Moment bounds for a ligand-bridged chain of ions of spin 1/2, 3/2 and 1/2

The cluster has seven orbitals and nine electrons, with model parameters in eV:
- ions A and C: orbital d₁ at ε = −4; U = 6
- ligands L and M: orbital p at ε = −3; U = 3
- ion B: orbitals d₁, d₂ and d₃ at ε = −12; U = 6, J = 1
Each atom has Σ εᵢnᵢ + U Σ nᵢ↑nᵢ↓, plus Kanamori's (U − 5J/2)nᵢnⱼ − 2J Sᵢ·Sⱼ + J(c†ᵢ↑c†ᵢ↓cⱼ↓cⱼ↑ + h.c.) for each pair of its orbitals. The hopping −t Σσ (c†ᵢσ cⱼσ + h.c.) has t = 0.8 for A(d₁)–L(p), B(d₁)–L(p), B(d₁)–M(p) and C(d₁)–M(p).

E(S) is this finite model's lowest energy with total spin S, measured from −41 eV, the rounded minimum without hopping. Do high-degree operators on single atoms or bilinears between atoms give the better lower bound?

Bounds are rounded outwards (lower ones down, upper ones up). Gaps and percentages come from the printed numbers, and those marked ≤ are rounded up.

Writing n(s) for n electrons with spin s, the interacting atoms have these lowest energies at and near their fillings:
- A and C: 0(0) at 0; 1(1/2) at −4; 2(0) at −2
- L and M: 0(0) at 0; 1(1/2) at −3; 2(0) at −3
- B: 2(0) at −19; 2(1) at −21; 3(1/2) at −24; 3(3/2) at −27; 4(0) at −23; 4(1) at −25

Without hopping, a lowest state has 1(1/2) on A, 2(0) on L, 3(3/2) on B, 2(0) on M and 1(1/2) on C, at −4 − 3 − 27 − 3 − 4. With it, numerical eigenvectors give E(1/2) ≤ −1.1030, E(3/2) ≤ −1.0643 and E(5/2) ≤ −0.9894. For certified lower bounds we minimize ⟨H⟩ over symmetric moments that make ⟨X†Y⟩ positive semidefinite for X and Y in one list for the whole cluster, in a state annihilated by Σnᵢ − 9, by the total Sᶻ − S and S⁺, and by operators that lead to an impossible sector. The list always has 1, c, c† and the bilinears within each atom.

One route adds the bilinears between atoms, which gives the D, Q and G conditions. The other makes each interacting atom's density matrix positive, and adds the spin-½ parts of its cubic operators c†cc and quintic ones c†c†ccc, with adjoints, in which just one orbital, a hopping one, appears an odd number of times. For example, with B's orbitals numbered in order, the commutator of c₁↑ with that atom's energy is −12c₁↑ + 6n₁↓c₁↑ + 3n₂↑c₁↑ + 4n₂↓c₁↑ − S⁻₂c₁↓ + c†₁↓c₂↓c₂↑ + 3n₃↑c₁↑ + 4n₃↓c₁↑ − S⁻₃c₁↓ + c†₁↓c₃↓c₃↑. Spin dressing adds Sᶻc↑ + S⁻c↓, with an ion's spin and another atom's hopping electron.

constraints | moments for each S | seconds | E(1/2) ≥ | E(3/2) ≥ | E(5/2) ≥ | gap/|E(1/2)|
atomic density matrices | 119, 119, 119 | 0.4 | −1.861 | −1.545 | −0.9895 | 69%
those + cubic | 175, 175, 175 | 0.5 | −1.227 | −1.189 | −0.9895 | 11%
those + cubic + quintic | 255, 255, 255 | 1.1 | −1.227 | −1.187 | −0.9895 | 11%
DQG | 319, 319, 319 | 0.9 | −1.1200 | −1.0645 | −0.9895 | 1.5%
DQG + atomic density matrices | 357, 357, 357 | 2.0 | −1.1180 | −1.0645 | −0.9895 | 1.4%
both routes | 461, 461, 461 | 2.7 | −1.1119 | −1.0644 | −0.9895 | 0.81%
both + spin dressing | 728, 728, 728 | 6.7 | −1.1067 | −1.0644 | −0.9895 | 0.34%

For the doublet, which hopping takes down to −1.10 eV, the atomic route leaves 7.3 times the gap that DQG does. The trial states put the quartet 38.7 meV above the doublet, and the table proves at least 38.6 meV. These are some uncertified optimal moments for S = 1/2, each rounded on its own, where a hop is Σσ (c†c + h.c.).

mean of | first row | with cubic | DQG | last row | trial state, symmetrized
electrons in A(d₁) | 1.000 | 1.139 | 1.117 | 1.112 | 1.111
electrons in L(p) | 1.674 | 1.752 | 1.793 | 1.802 | 1.804
electrons in B(d₁) | 1.000 | 1.217 | 1.178 | 1.173 | 1.171
electrons in B(d₂) | 1.326 | 1.000 | 1.001 | 1.000 | 1.000
spin squared on A | 0.750 | 0.642 | 0.659 | 0.663 | 0.664
spin squared on B | 2.599 | 3.353 | 3.418 | 3.433 | 3.438
hop A(d₁)–L(p) | 1.038 | 0.766 | 0.676 | 0.663 | 0.661
hop L(p)–B(d₁) | 0.946 | 0.651 | 0.576 | 0.571 | 0.567
spin product of A and B | −0.751 | −1.000 | −1.014 | −1.033 | −1.037

Scaling every hopping changes the comparison as follows, leaving out S = 5/2 (within 1 meV throughout).

S | factor | E(S) ≤ | with cubic | gap | DQG | gap
1/2 | 0.25 | −0.07896 | −0.0801 | 1.4% | −0.07915 | 0.24%
1/2 | 0.5 | −0.3050 | −0.3198 | 4.9% | −0.3074 | 0.79%
1/2 | 2 | −3.5530 | −3.978 | 12% | −3.6229 | 2.0%
1/2 | 4 | −10.1677 | −10.955 | 7.7% | −10.312 | 1.4%
3/2 | 0.25 | −0.078641 | −0.0797 | 1.3% | −0.078642 | ≤0.01%
3/2 | 0.5 | −0.30080 | −0.3149 | 4.7% | −0.30081 | ≤0.01%
3/2 | 2 | −3.40294 | −3.767 | 11% | −3.40369 | 0.022%
3/2 | 4 | −9.67417 | −10.029 | 3.7% | −9.67458 | ≤0.01%